3-state Potts model on the lattice of A15 chains, with J₁, J₂ and J₃

The infinite lattice of A15 chains has sites (0,2,−1), (2,−1,0), (2,1,0), (0,2,1), (−1,0,2), (1,0,2), repeated with periods (4,0,0), (0,4,0) and (0,0,4), with metric R² = x² + y² + z². Each site has one of 3 colours s, and H = Σ J δ(sᵢ, sⱼ), counting each pair once, with couplings labelled by symmetry class.

class | R² | example | pairs per site
1 | 4 | (2,−1,0) to (2,1,0) | 1
2 | 6 | (2,1,0) to (0,2,1) | 4
3 | 14 | (−2,1,0) to (1,0,2) | 8

Bound the ground-state energy per site, E₀, for (J₁, J₂, J₃) = (1, 1, −1), (10, −1, 1) and (−5, −3, 3).

With spatial averages P = ⟨δ(sᵢ, sⱼ)⟩, the energy per site is E = J₁P₁ + 4J₂P₂ + 8J₃P₃. An inequality that holds in every state of a small cluster can be averaged over all the cluster's symmetry images. That makes it a linear constraint on these moments in any configuration, periodic or not. Below, a, b, c, … are the values on a cluster's sites, in order, and brackets give the classes of their pairs. Each step adds a constraint that the last optimum violates, and minimizes E again. The steps were picked from a wider search, with the final certificate known.

For (1, 1, −1), E = P₁ + 4P₂ − 8P₃. Term by term, E ≥ −8 at the moments (P₁, P₂, P₃) = (0, 0, 1).
On the triangle a (−2,−1,0), b (0,2,1), c (1,0,2) [bc in class 2; ab, ac in 3], weights −1, 1, 1 give ⟨Σ N²⟩ = 3 + 2P₂ − 4P₃ ≥ 1, or L₁ = 1 + P₂ − 2P₃ ≥ 0. Here N is the total weight of the sites of one colour, and 3 integers with a given sum have the least Σ N² when as equal as possible. It was −1 at the last optimum; now linear programming gives E ≥ −4 at (0, 0, 1/2).
On the tetrahedron a (2,−1,0), b (2,1,0), c (1,0,2), d (3,0,2) [ab, cd in 1; ac, ad, bc, bd in 2], unit weights give ⟨Σ N²⟩ = 4 + 4P₁ + 8P₂ ≥ 4+1+1, or L₂ = −1 + 2P₁ + 4P₂ ≥ 0. It was −1, but (0, 1/4, 5/8) still reaches −4.
On (2,−1,0), (2,1,0), (−1,0,2) [ab in 1; ac, bc in 3], weights 1, 1, −1 give ⟨Σ N²⟩ = 3 + 2P₁ − 4P₃ ≥ 1, or L₃ = 1 + P₁ − 2P₃ ≥ 0. It was −1/4; now E ≥ −23/6 at (1/6, 1/6, 7/12).
The certificate is E + 23/6 = (10/3)L₁ + (1/6)L₂ + (2/3)L₃, in which no term is negative. From above, a search of periodic cells suggests colour 1 at (−1,0,−2), (2,−1,0), (0,2,1), (5,0,2), (0,−2,3), (2,1,4); colour 2 at (0,−2,−1), (2,1,0), (−2,3,0), (−1,0,2), (1,4,2), (0,2,5); otherwise colour 3, with periods (4,4,4), (4,−4,4), (−4,4,4) (24-site cell). Per cell 4 of 24, 16 of 96 and 112 of 192 pairs are alike, which matches the optimum, so E₀ = −23/6.
Relative to the ordering energy (a uniformly random configuration’s energy minus this one’s), −1 + 23/6 = 17/6, the gap went 147%, 5.9%, 5.9%, 0, and dropping one constraint reopens it to 112% (L₁), 5.9% (L₂) or 5.9% (L₃). For general couplings the multipliers are (4J₂ − 2J₁ − 8J₃)/3 on L₁, (J₁ + 4J₂ + 4J₃)/6 on L₂ and (2J₁ − 4J₂ − 4J₃)/3 on L₃. Varying J₃ alone, the proof holds for −5/4 ≤ J₃ ≤ −1/2. Below −5/4 the structure is beaten by colour 1 everywhere, with moments (1, 1, 1).

For (10, −1, 1), E = 10P₁ − 4P₂ + 8P₃. With L₁ to L₃, E ≥ −4 at (0, 1, 0).
On (2,−1,0), (2,1,0), (1,0,2) [ab in 1; ac, bc in 2], weights 1, 1, −1 give ⟨Σ N²⟩ = 3 + 2P₁ − 4P₂ ≥ 1, or L₄ = 1 + P₁ − 2P₂ ≥ 0. It was −1; now E ≥ −2 at (0, 1/2, 0).
On the tetrahedron a (−1,0,−2), b (2,−1,0), c (2,1,0), d (0,2,1) [bc in 1; cd in 2; ab, ac, ad, bd in 3], unit weights give ⟨Σ N²⟩ = 4 + 2P₁ + 2P₂ + 8P₃ ≥ 4+1+1, or L₅ = −1 + P₁ + P₂ + 4P₃ ≥ 0. It was −1/2; now E ≥ −1 at (0, 1/2, 1/8).
The certificate is E + 1 = 3L₄ + 2L₅ + 5P₁. Take colour 1 at (3,0,−2), (4,2,−1), (2,−1,0), (−2,1,0), (2,3,0), (6,3,0), (0,−2,1), (0,2,1), (−3,0,2), (1,0,2), (1,4,2), (−4,2,3), (0,6,3), (−2,1,4), (2,1,4), (0,2,5), (−1,0,6), (3,0,6); colour 2 at (2,3,−4), (0,2,−3), (−1,0,−2), (1,4,−2), (0,−2,−1), (2,−3,0), (−2,−1,0), (6,−1,0), (−2,5,0), (2,5,0), (4,−2,1), (0,6,1), (1,−4,2), (−1,0,2), (5,0,2), (−1,4,2), (0,−2,3), (0,2,3); otherwise colour 3, with periods (4,4,4), (4,4,−8), (4,−8,4) (54-site cell). Per cell 0 of 54, 108 of 216 and 72 of 432 pairs are alike, and the moments are (0, 1/2, 1/6), so −1 ≤ E₀ ≤ −2/3. The gap, 2·(1/6) = 1/3, comes from L₅ = 1/6. The search did not close it.
Relative to the ordering energy, 14/3 + 2/3 = 16/3, the gap went 63%, 25%, 6.3%, and dropping one constraint widens it to 63% (L₄) or 25% (L₅). The simpler choice of colour 1 at (1,0,−6), (3,0,−2), (4,2,−1), (−6,1,0), (2,1,0), (−2,3,0), (6,3,0), (0,2,1), (1,0,2), (0,−2,3), (3,0,6), (0,2,9); colour 2 at (0,2,−5), (4,2,−3), (−1,0,−2), (5,0,−2), (0,−2,−1), (0,2,−1), (6,−1,0), (−2,1,0), (2,5,0), (−4,2,1), (−3,0,2), (3,0,2), (7,0,2), (−2,1,4), (2,1,4), (0,2,5), (1,0,6); otherwise colour 3, with periods (4,4,4), (4,−4,4), (8,0,−8) (48-site cell) has moments (0, 23/48, 3/16), so the certificate's nonzero terms are L₄ = 1/24 and L₅ = 11/48, and it lies 3·(1/24) + 2·(11/48) = 7/12 above the lower bound.

For (−5, −3, 3), E = −5P₁ − 12P₂ + 24P₃. With L₁ to L₅, E ≥ −17 at (1, 1, 0).
On (−2,1,0), (0,2,1), (1,0,2) [ab, bc in 2; ac in 3], weights 1, −1, 1 give ⟨Σ N²⟩ = 3 − 4P₂ + 2P₃ ≥ 1, or L₆ = 1 − 2P₂ + P₃ ≥ 0. It was −1; now E ≥ −11 at (1, 1/2, 0).
On (2,−1,0), (2,1,0), (0,2,1) [ab in 1; bc in 2; ac in 3], weights 1, −1, 1 give ⟨Σ N²⟩ = 3 − 2P₁ − 2P₂ + 2P₃ ≥ 1, or L₇ = 1 − P₁ − P₂ + P₃ ≥ 0. It was −1/2; now E ≥ −17/2 at (1/2, 1/2, 0).
On a (2,−1,0), b (2,1,0), c (0,2,1), d (−1,0,2), e (1,0,2), with [ab] for δ(a, b), add these lines, whose means follow the arrows:
  −2[de] → −2P₁
  −([bc] + [be] + [ce]) − 2[ae] → −5P₂
  2([ac] + [ad] + [bd]) → 6P₃
Over 3⁵ states the least sum is −3, so L₈ = 3 − 2P₁ − 5P₂ + 6P₃ ≥ 0. It was −1/2; now E ≥ −22/3 at (2/3, 1/3, 0).
The certificate is E + 22/3 = (1/3)L₇ + (7/3)L₈ + (29/3)P₃. Take colour 1 where y + z ≡ 2, 6 mod 8; colour 2 for 1, 3; otherwise colour 3 (12-site cell). Per cell 8 of 12, 16 of 48 and 0 of 96 pairs are alike, which matches the optimum, so E₀ = −22/3.
Relative to the ordering energy, 7/3 + 22/3 = 29/3, the gap went 100%, 38%, 12%, 0, and dropping one constraint reopens it to 0.69% (L₇) or 12% (L₈). As P₂ = 1/3 + (2/3)L₇ − (1/3)L₈ + (4/3)P₃, any configuration within ε of E₀ has 1/3 − (1/7)ε ≤ P₂ ≤ 1/3 + 2ε.

The searches whose results were kept took 0.9 s.